Delsarte–Yudin and Cohn–Woo three-point bounds for 28 particles on the sphere S³ with the Riesz repulsion 1/r⁶

N = 28 classical particles lie on the unit sphere in ℝ⁴, and r is the chord between two. The energy E sums 1/r⁶ over all 378 pairs, and E₀ is its minimum.

Bounds are rounded outwards (lower ones down, upper ones up). The percentages that pairs and triples leave or close come from the printed bounds, and shares of the slack are rounded so that they add up.

With t = x·y = 1 − r²/2, a pair has f(t) = 1/(2 − 2t)³. The zonal polynomials of S³ are P₁ = t, P₂ = (4t² − 1)/3, P₃ = 2t³ − t, P₄ = (16t⁴ − 12t² + 1)/5, P₅ = (16t⁵ − 16t³ + 3t)/3, P₆ = (64t⁶ − 80t⁴ + 24t² − 1)/7, … By the addition theorem, each structure factor S_k = 1 + (1/14) Σ_pairs P_k(t) is a sum of squares. For h = Σ c_k P_k,
E = 392 c₀ − 14 h(1) + Σ_pairs (f − h) + 14 Σ_(k≥1) c_k S_k,
so E₀ ≥ 392 c₀ − 14 h(1) if h ≤ f and c₁, c₂, … ≥ 0.

Where should h touch f? The uniform moments are ⟨t^j⟩ = 0, 1/4, 0, 1/8, 0, 5/64, … If S₁ to S_m vanished, a particle's 27 partners would have Σ t^j = 28⟨t^j⟩ − 1 = −1, 6, −1, 5/2, −1, 19/16, … up to j = m. Rule m, the Gauss or Radau quadrature for these sums, puts w partners at each root t of a polynomial. As f's derivatives are nonnegative, its Hermite interpolant there is an h ≤ f. Each has c_k ≥ 0, and proves E₀ ≥ 14 Σ w f. The last column is the rule's own 1 + Σ w P_(m+1)(t), which no real configuration can make negative. All entries are calculated from the unrounded t and w.
m | polynomial | t (w) | f(t) | lower bound | S_(m+1)
1 | 27t + 1 | −1/27 (27) | 0.1121 | 42 | −8.0
2 | (t + 1)(26t − 5) | −1 (5.19), 5/26 (21.81) | 0.01563, 0.2372 | 73 | −8.1
3 | 23t² + 3t − 5 | −0.536 (12.69), 0.406 (14.31) | 0.03449, 0.5951 | 125.3 | −3.4
4 | (t + 1)(30t² − 4t − 5) | −1 (1.69), −0.347 (13.86), 0.480 (11.45) | 0.01563, 0.05115, 0.8907 | 153.0 | −2.5
5 | 14t³ + 6t² − 5t − 1 | −0.771 (5.01), −0.178 (12.29), 0.521 (9.7) | 0.02249, 0.07651, 1.135 | 168.90 | 0.57
At m = 6 the rule needs w = −1.4 at t = −1. Rule 5 has S₇ = 4.6, S₈ = 1.2, S₉ = −1.5, S₁₀ = 1.1, S₁₁ = 1.0. Imposing S_k ≥ 0 up to k = 20 gives 171.05.

For an explicit h of degree 5, round the nodes to −0.8, −0.8, −0.2, −0.2, 0.5, 0.5 (doubled where h is tangent). Calculated unrounded and shown to 3 decimals, f's divided differences are
order 0: 0.021, 0.021, 0.072, 0.072, 1, 1
order 1: 0.036, 0.085, 0.181, 1.325, 6
order 2: 0.082, 0.16, 1.635, 6.678
order 3: 0.13, 1.134, 7.205
order 4: 0.772, 4.67
order 5: 2.998
h = 0.021 + 0.036(t + 0.8) + 0.082(t + 0.8)² + 0.13(t + 0.8)²(t + 0.2) + 0.772(t + 0.8)²(t + 0.2)² + 2.998(t + 0.8)²(t + 0.2)²(t − 0.5)
= 0.1 + 0.136t + 0.317t² + 2.635t³ + 5.269t⁴ + 2.998t⁵
= 0.838 + 2.39 P₁ + 3.201 P₂ + 2.816 P₃ + 1.647 P₄ + 0.562 P₅.
Here f − h = (t + 0.8)²(t + 0.2)²(t − 0.5)² f⁽⁶⁾(ξ)/720 ≥ 0, h(1) = 11.45 and E₀ ≥ 168.

Could real particles follow rule 5? Call its shells A, B, C. The polynomials ℓ_a = Σ ℓ_ak P_k that are 1 on shell a and 0 on the others are 0.2052 − 0.447 P₁ + 0.9776 P₂, 0.3659 − 0.6047 P₁ − 1.8085 P₂, 0.4289 + 1.0517 P₁ + 0.8309 P₂. Sums of their products would be uniform averages, so a pair in shell c, at t, would carry 28 Σ ℓ_ak ℓ_bk P_k(t)/n_k − ℓ_a(1)δ_bc − ℓ_b(1)δ_ac triangles with the other sides a and b, where n_k = 1, 4, 9 counts harmonics. The table uses the unrounded t and ℓ, and takes each triangle on one of its sides.
ab on c | Gram determinant | count
AA on A | −1.704 | −0.003
AB on A | −0.434 | 0.158
AC on A | 0.158 | 3.855
BB on A | 0.293 | 6.457
BC on A | 0.245 | 5.677
CC on A | −0.556 | 0.167
BB on B | 0.894 | 4.425
BC on B | 0.699 | 4.236
CC on B | 0.33 | 3.15
CC on C | 0.469 | 4.621
The count is negative for AA on A. The count is positive, although a negative determinant forbids the triangle, for AB on A and CC on A.

For three distinct particles x, y, z let u = x·y, v = x·z, p = y·z − uv and q = (1 − u²)(1 − v²). The zonal polynomials of the azimuths about x become Q₀ = 1, Q₁ = p, Q₂ = (3p² − q)/2, Q₃ = (5p³ − 3pq)/2, Q₄ = (35p⁴ − 30p²q + 3q²)/8, Q₅ = (63p⁵ − 70p³q + 15pq²)/8, … Averaged over triples, M_k[i, j] = 26⟨u^i v^j Q_k⟩ + ⟨u^(i+j) (1 − u²)^k⟩ is positive semidefinite, by the same addition theorem, and the Gram determinant requires q ≥ p². A semidefinite program adds this up to total degree D, and interval arithmetic verifies its bound.
D | moments | nearest shells t (w) with w > 0.06, uncertified | lower bound | seconds
10 | 66 | −0.81 (3.9), −0.41 (4.9), −0.09 (8.9), 0.53 (9.3) | no gain | 0.6
12 | 101 | …, −0.4 (4.4), −0.24 (1.7), −0.07 (7.6), 0.42 (0.2), 0.53 (9.2) | 171.35 | 0.7
14 | 146 | …, −0.32 (6.4), −0.07 (5.9), 0.11 (1), 0.53 (7.9), 0.56 (1.2) | 172.11 | 2.1
16 | 203 | …, −0.4 (3.7), −0.2 (6.6), 0.04 (3.5), 0.26 (0.3), 0.53 (8.9) | 172.94 | 18

The best of 1000 numerical descents has, numerically, 4 kinds of site (8 + 8 + 8 + 4), with t from −0.907 to 0.629. Its verified energy gives 172.94 ≤ E₀ ≤ 178.29. Pairs alone leave 4.1% of the upper bound. Triples close 0% of that at D = 10, 4.1% at D = 12, 14.6% at D = 14 and 26.1% at D = 16, leaving 3.0%.

At D = 16 the gain over pairs (uncertified) falls to 15% without M₁, 36% without M₂, 22% without M₃, 70% without M₄ and 49% without M₅. It stays above 95% without any one of q ≥ p² and M₀. These tests don't cover the other constraints. S₁ to S₉ are 0, 0.0011, 0, 0.011, 0.00077, 1.1, 3.6, 0.80, 0.22 in the relaxed optimum (where 0 means under 10⁻⁴) and 0, 0.0021, 0.0019, 0.021, 0.015, 1.3, 3.2, 0.71, 0.31 in the trial. On the trial, the certificate's slack comes from penalized triangles (37%), M₄ (18%), M₅ (15%), M₃ (10%), M₂ (8%) and smaller terms (12%). No pair's slack can exceed the gap, so interval bounds on it show that a ground state has every r ≥ 0.57.